Electrons at fillings 2/9, 2/5 and 4/7 of the n = 1 Landau level, above a metal gate

Spin-polarized electrons on the infinite plane are confined to the n = 1 Landau level, with ν particles per flux quantum. Lengths are in magnetic lengths ℓ, and energies in e²/ℓ. A metal plane at distance 8 gives each charge an opposite image. The pair potential is v(r) = 1/r − 1/√(r² + 256), with transform v̂(k) = 2π(1 − exp(−16k))/k. The level's form factor is F = 1 − (1/2)x, with x = k². We bound ε, the least interaction energy per particle less the uniform mean field, in this projected model.

Bounds are rounded outwards: lower ones and their terms down, and upper ones (the trial states' energies) up. Gaps and percentages come from the printed numbers.

The guiding centres Rⱼ have a structure factor s = ⟨|Σⱼ exp(ik·Rⱼ)|²⟩/N ≥ 0, averaged over angles and without the mean density's peak. Write x = k² and [f] = ∫s f exp(−x/2) dx. A particle has on average aₘ = 2ν − 2(−1)ᵐ + [Lₘ] ≥ 0 partners of relative angular momentum m, with Laguerre's Lₘ(x). The statistics make aₘ = 0 for even m. Pairs of holes can't be negative in number either, so aₘ ≥ 8 − 4/ν for odd m. With U = (1 − (1/2)x)² v̂/(4π), ε = ε₀ + [U]/2, where ε₀ = −½∫U exp(−x/2) dx = −0.43910, rounded down. Since s ≥ 0, any W ≤ U has [W] ≤ [U]. A certificate is a W whose moment the constraints bound from below. Interval arithmetic proves each inequality for all x > 0.

Those are the pair constraints. For three-fermion operators O, ⟨O†O + OO†⟩ ≥ 0 gives matrix conditions on the same unknowns. T2 is for a pair with odd m and a hole with angular momentum j about it, up to some m + j. Its diagonal is aₘ/4 + [ψ] ≥ 1, where ψ = 2(i!/(i + l)!) xˡ Lᵢ⁽ˡ⁾(x)² exp(−x/2), i = min(m, j) and l = |m − j|. T1 is for three particles, up to some total angular momentum, and starts with 3a₁ + a₃ ≥ 16 − 16/(3ν).

ν = 2/9.
W = 0.142L₀ + 0.027L₁ + 0.11L₂ + 0.019L₃ = 0.298 − 0.304x + 0.167x²/2 − 0.019x³/6 ≤ U

x | 0.5 | 1 | 1.9 | 4 | 7.7 | 10 | 15
U | 0.3977 | 0.1250 | 0.0009 | 0.2500 | 1.464 | 2.530 | 5.454
W | 0.1665 | 0.0743 | 0.0001 | 0.2153 | 1.462 | 2.441 | 3.838

So [W] = 0.412 − 0.596ν + 0.027a₁ + 0.019a₃, and ε ≥ −0.43910 + 0.13977 = −0.29933.

ν = 2/5. Use T2 for m = 1 and j = 2, with ψ = x(2 − x)² exp(−x/2). The optimum with pair constraints alone violates it, with a₁/4 + [ψ] = 0.705.
W = 0.1L₀ + 0.011L₁ + 0.087L₂ + 0.007L₃ + 0.032ψ = 0.205 − 0.206x + 0.108x²/2 − 0.007x³/6 + 0.032ψ ≤ U

x | 0.5 | 1 | 1.9 | 4 | 6.4 | 12.4
U | 0.3977 | 0.1250 | 0.0009 | 0.2500 | 0.9566 | 3.839
W | 0.1434 | 0.0712 | 0.0008 | 0.2396 | 0.9542 | 3.816

So [W] ≥ 0.20866 + 0.006a₃ + 0.032(a₁/4 + [ψ] − 1) + 0.001(3a₁ + a₃ − 8/3), and ε ≥ −0.43910 + 0.10433 = −0.33477.

ν = 4/7. Use T2 for m = 1 and j = 2, with ψ = x(2 − x)² exp(−x/2). The optimum with pair constraints alone violates it, with a₁/4 + [ψ] = 0.771.
W = 0.1059L₀ + 0.016575L₁ + 0.0882L₂ + 0.007L₃ + 0.0351ψ = 0.217675 − 0.213975x + 0.1092x²/2 − 0.007x³/6 + 0.0351ψ ≤ U

x | 0.5 | 1 | 1.8 | 4 | 6.7 | 12.3
U | 0.3977 | 0.1250 | 0.0037 | 0.2500 | 1.067 | 3.781
W | 0.1549 | 0.0784 | 0.0036 | 0.2367 | 1.066 | 3.773

So [W] ≥ 0.14911 + 0.0044(a₃ − 1) + 0.0351(a₁/4 + [ψ] − 1) + 0.0026(3a₁ + a₃ − 20/3), and ε ≥ −0.43910 + 0.07455 = −0.36455.

Upper bounds come from Hartree–Fock states. Uniform occupation gives νε₀, and each density wave adds its direct energy less its exchange.

State | ν = 2/9 | ν = 2/5 | ν = 4/7
uniform occupation | −0.0975 | −0.1756 | −0.2509
stripes | −0.2341 (period 5.3) | −0.2929 (period 5) | −0.3352 (period 5)
triangular Wigner crystal | −0.2650 | −0.2955 | −0.3349 (of holes)
triangular crystal of 2-particle bubbles | −0.2237 | −0.3015 | −0.3408 (of holes)
triangular crystal of 3-particle bubbles | – | −0.2838 | −0.3310 (of holes)

Optimized lower bounds follow, first from the pair constraints up to a given m, and last with one group of them left out.

Constraints | ν = 2/9 | ν = 2/5 | ν = 4/7 | Time
s ≥ 0 alone | −0.4391 | −0.4391 | −0.4391 | –
m ≤ 1 | −0.4391 | −0.4391 | −0.4391 | 0.03 s
m ≤ 3 | −0.2987 | −0.3391 | −0.3686 | 0.04 s
m ≤ 5 | −0.2895 | −0.3389 | −0.3685 | 0.07 s
m ≤ 7 | −0.2889 | −0.3386 | −0.3684 | 0.05 s
m ≤ 11 | −0.2886 | −0.3383 | −0.3681 | 0.09 s
m ≤ 15 | −0.2884 | −0.3383 | −0.3680 | 0.1 s
m ≤ 19 | −0.2882 | −0.3382 | −0.3680 | 0.1 s
pairs and T1 to 15 | −0.2882 | −0.3353 | −0.3639 | 0.3 s
pairs and T2 to 4 | −0.2882 | −0.3341 | −0.3643 | 0.2 s
pairs and T2 to 10 | −0.2872 | −0.3273 | −0.3593 | 0.5 s
pairs and T1 to 15 and T2 to 16 | −0.2842 | −0.3244 | −0.3572 | 1.3 s
m ≤ 19 without the statistics' zeros | −0.2885 | −0.3386 | −0.3683 | –
m ≤ 19 without aₘ ≥ 0 | −0.3152 | −0.3436 | −0.3680 | –
m ≤ 19 without hole pairs | – | – | −0.3706 | –

With gaps relative to the best trial state's gain over uniform occupation:
At ν = 2/9, −0.2842 ≤ ε ≤ −0.2650 (11%); T1 and T2 close 17% of the gap that pairs leave.
At ν = 2/5, −0.3244 ≤ ε ≤ −0.3015 (18%); T1 and T2 close 38% of the gap that pairs leave.
At ν = 4/7, −0.3572 ≤ ε ≤ −0.3408 (18%); T1 and T2 close 40% of the gap that pairs leave.

The first amplitudes at the relaxations' optima are uncertified, and 0 means under 0.0005.

m | 1 | 3 | 5 | 7
pseudopotential Vₘ | 0.354 | 0.255 | 0.173 | 0.135
ν = 2/9: aₘ with pair constraints | 0 | 0 | 0 | 3.39
with T1 and T2 | 0 | 0 | 1.14 | 0.93
in the best trial state | 0.03 | 0.31 | 1.03 | 1.64
ν = 2/5: aₘ with pair constraints | 0.64 | 0 | 5.15 | 1.72
with T1 and T2 | 1.02 | 0.25 | 2.98 | 1.78
in the best trial state | 1.14 | 0.86 | 1.68 | 2.07
ν = 4/7: aₘ with pair constraints | 1.66 | 1.00 | 4.89 | 2.25
with T1 and T2 | 1.87 | 1.33 | 3.28 | 2.42
in the best trial state | 1.91 | 1.82 | 2.41 | 2.66